The best order of 6 unequal ions in a quartic well

6 classical particles move on the x axis: 4 of kind A (charge q = 1, trap energy 0.25x⁴), 1 of kind B (charge q = 4, trap energy x⁴) and 1 of kind C (charge q = 6, trap energy 1.5x⁴). A pair at distance r adds qq′/r. Find the order in the ground state, and enclose its energy E₀.

Bounds, including the cost of other orders, are rounded outwards (lower ones down, upper ones up), and the closest rival's energy down and its slack up. Percentages come from the printed bounds.

In a fixed order each pair energy is convex in x′ − x, so it lies above its tangent at trial positions, a constant force qq′/r². The particles then decouple. With G the net force on one from the others, minimizing qx⁴/4 − Gx gives E ≥ E_trial − Σ [qx⁴/4 − Gx + ¾(G⁴/q)^(1/3)] for that whole order. Take ABAAAC at −2.011, −1.243, −0.482, −0.016, 0.458, 1.382. For each later particle, a row gives the distance, the pair energy and the force on that particle.
A₁ | 0.768, 5.20833, 6.7817 | 1.529, 0.65402, 0.4277 | 1.995, 0.50125, 0.2513 | 2.469, 0.40502, 0.164 | 3.393, 1.76835, 0.5212
B₂ | 0.761, 5.25624, 6.907 | 1.227, 3.25998, 2.6569 | 1.701, 2.35156, 1.3825 | 2.625, 9.14286, 3.483
A₃ | 0.466, 2.14592, 4.605 | 0.94, 1.06383, 1.1317 | 1.864, 3.21888, 1.7269
A₄ | 0.474, 2.1097, 4.4509 | 1.398, 4.29185, 3.07
A₅ | 0.924, 6.49351, 7.0276
particle | G | qx³ | slack
A₁ | −8.1459 | −8.1327 | 7.1×10⁻⁶
B₂ | −7.6477 | −7.682 | 3.2×10⁻⁵
A₃ | −0.1289 | −0.112 | 0.00020
A₄ | −0.0077 | −4×10⁻⁶ | 0.0010
A₅ | 0.1015 | 0.0961 | 2.3×10⁻⁵
C₆ | 15.8287 | 15.8371 | 1.0×10⁻⁶
The rows' pair energies sum to 8.53697 + 20.01064 + 6.42863 + 6.40155 + 6.49351, and the trap adds 11.97211. The minimum for ABAAAC is therefore in [59.8421, 59.8435].

trial for ABAAAC | lower | upper | gap/E₀
equal spacing 0.7 from −2.05, matched to the equilibrium | 31 | 62 | 52%
equilibrium rounded to 0.1 | 55.8 | 60.0 | 7.0%
equilibrium rounded to 0.01 | 59.63 | 59.85 | 0.37%
equilibrium rounded to 0.001 | 59.8421 | 59.8435 | 0.0023%

The closest rival, ABAACA, taken at −1.993, −1.214, −0.419, 0.085, 1.065, 1.991, has the unbalanced forces −0.015, 0.039, −0.027, 0.016, −0.011, 0.005, so it can't go below its energy less its slack, 59.9051 − 0.0025 = 59.9026. Certifying all 15 orders (up to reflection) at their equilibria, in interval arithmetic, took 0.02 s.
rank | order | spacings | E, at least
1 | ABAAAC | 0.77, 0.76, 0.47, 0.47, 0.92 | 59.84341
2 | ABAACA | 0.78, 0.79, 0.50, 0.98, 0.93 | 59.9051
3 | ACAAAB | 0.92, 0.95, 0.48, 0.46, 0.75 | 60.139
4 | AABAAC | 0.45, 0.72, 0.80, 0.50, 0.95 | 60.178
5 | BAAAAC | 0.73, 0.44, 0.44, 0.46, 0.90 | 60.181
6 | AABACA | 0.46, 0.74, 0.87, 1.03, 0.93 | 60.381
7 | AACABA | 0.46, 0.88, 1.04, 0.85, 0.79 | 60.806
8 | AAABAC | 0.44, 0.42, 0.73, 0.86, 0.99 | 60.811
9 | AACAAB | 0.46, 0.87, 0.99, 0.49, 0.77 | 60.90
10 | AAABCA | 0.44, 0.43, 0.75, 1.47, 0.94 | 61.27
11 | AAAABC | 0.43, 0.41, 0.43, 0.77, 1.40 | 61.54
12 | AABCAA | 0.46, 0.75, 1.49, 0.89, 0.47 | 61.55
13 | AAACAB | 0.44, 0.43, 0.89, 1.01, 0.81 | 61.82
14 | AAACBA | 0.45, 0.44, 0.91, 1.45, 0.79 | 61.98
15 | AAAACB | 0.44, 0.42, 0.44, 0.94, 1.36 | 62.43
The first equilibrium's energy is at most 59.84342. So 59.84341 ≤ E₀ ≤ 59.84342, and the ground state is ABAAAC. Any inequivalent order costs at least 0.061 more, about 0.10% of E₀.